A Peierls distortion of the attractive Hubbard model on a chain with four-rings and five sites per cell at n = 1

Spin-½ electrons move on an infinite one-dimensional lattice with sites A, B, C, D and E in each cell. Each cell's bonds, with the far end's cell offset in brackets, are of two types:
  α: A–B, A–D, A–E, B–C, C–D, C–E
  β: A–C(1)
Coordination numbers are 4 for A and C, and 2 for B, D and E.

  H = −Σ_bonds t T_ij + Σ_sites (U/2) q_i²,

with T_ij = Σ_σ (c†_iσ c_jσ + h.c.) and q_i = n_i − 1. Here t = 1 and U = −1. There is n = 1 electron per site, and e is the ground-state energy per site. A static distortion multiplies t by 1 + u on A–B, A–D and A–E, and by 1 − u on B–C, C–D and C–E, at an elastic cost Ku² per site, with |u| ≤ 1. For which K does the minimum of Φ = e(u) + Ku² provably lie at u ≠ 0, and where?

Bounds on e, Φ and |u| are rounded outwards (lower ones down, upper ones up), and the limits on K down. Gaps come from the printed numbers.

Lower bounds come from Anderson's argument. In a symmetry-averaged state equivalent terms have equal means, so one cell of H has the same mean as any cluster operator h with the same total coefficient for each type of term. That mean is at least the lowest level of h over all particle numbers. The equivalent sites are A ~ C and B ~ D ~ E. At u ≠ 0 only the symmetries that keep the distortion count, so some types split. The coefficients are optimized on the sites A0 B0 C0 C1, and then on A0 B0 A1 B1 C1 D1 E1 C2, there with T_ij and S_i·S_j allowed on further pairs (S_i the spin at i), in 22 s a point. Sites are named by position, so B1 is site B of cell 1. Upper bounds are from matrix-product states of bond dimension up to 56. The gap between the two is given relative to the energy 0.977 that the undistorted trial state gains over uncorrelated sites, filled at random so as to minimize just the on-site terms. At u = 0 these have energy −0.500.

At u = 0, with sites numbered from 1 as listed, the coefficients on four sites round to
  h = −3.5 T_12 − 2.5 T_23 − T_14 − 0.74 q_1² − 0.27 q_3² + 0.01 q_4² − 1.5 q_2².
With 0, 1, 2, … electrons the lowest levels are about −2.50, −5.90, −10.17, −10.65, −11.210, −10.65, −10.17, −5.90, −2.50. The proved minimum gives e ≥ −11.2097/5 ≥ −2.242.

At u = 0.5, the coefficients on four sites round to
  h = −4.5 T_12 − 1.5 T_23 − T_14 − 0.5 q_1² − 1.5 q_2² − 0.41 q_3² − 0.09 q_4².
The levels are about −2.50, −6.40, −11.19, −11.31, −11.629, −11.31, −11.19, −6.40, −2.50. The proved minimum gives e ≥ −11.6294/5 ≥ −2.326.

The table's other lower bounds, including all those on 8 sites, come from separate certificates that are not shown. Unless stated otherwise, what follows uses the better lower bound in each row.
u | lower bound, 4 sites | lower bound, 8 sites | upper bound | gap
0 | −2.242 | −1.529 | −1.477 | 5.3%
0.1 | −2.246 | −1.532 | – | –
0.2 | −2.244 | −1.539 | −1.490 | 5.0%
0.3 | −2.257 | −1.551 | −1.505 | 4.7%
0.4 | −2.284 | −1.569 | −1.527 | 4.3%
0.5 | −2.326 | −1.592 | −1.558 | 3.5%
0.6 | −2.382 | −1.621 | −1.596 | 2.6%
0.8 | −2.533 | −1.699 | −1.690 | 0.92%
1 | −2.739 | −1.812 | – | –

The lattice distorts if some trial state has Φ below the lower bound at u = 0:
  u = 0.2: −1.490 is too high
  u = 0.3: −1.505 is too high
  u = 0.4: −1.527 is too high
  u = 0.5: (−1.529 + 1.558)/0.5² proves it for K < 0.116
  u = 0.6: (−1.529 + 1.596)/0.6² proves it for K < 0.186
  u = 0.8: (−1.529 + 1.690)/0.8² proves it for K < 0.251
So u ≠ 0 for every K < 0.251. The bound from four sites would prove nothing. If the trial energy at u = 0 were exact, the limit would be 0.332.

A symmetry reverses u, and e is concave in u since H is linear in it. So between grid points e lies above the chords of the lower bounds. At K = 0.2 the best trial state has Φ ≤ −1.690 + 0.2 × 0.8² ≤ −1.562.
range of u | slope of the chord | Φ is at least | verdict
0 to 0.1 | −0.03 | −1.531 | excluded
0.1 to 0.2 | −0.07 | −1.532 | excluded
0.2 to 0.3 | −0.12 | −1.533 | excluded
0.3 to 0.4 | −0.18 | −1.537 | excluded
0.4 to 0.5 | −0.23 | −1.542 | excluded
0.5 to 0.6 | −0.29 | −1.549 | excluded
0.6 to 0.8 | −0.39 | −1.571 | possible
0.8 to 1 | −0.565 | −1.612 | possible
Solving for the crossings, and rounding outwards, leaves 0.7 ≤ |u| ≤ 1.

At K = 0.14, u = 0.8 gives Φ ≤ −1.600, which leaves 0.74 ≤ |u| ≤ 1. At K = 0.4, u = 0 gives Φ ≤ −1.477, which leaves |u| ≤ 0.6. At K = 1, u = 0 gives Φ ≤ −1.477, which leaves |u| ≤ 0.27.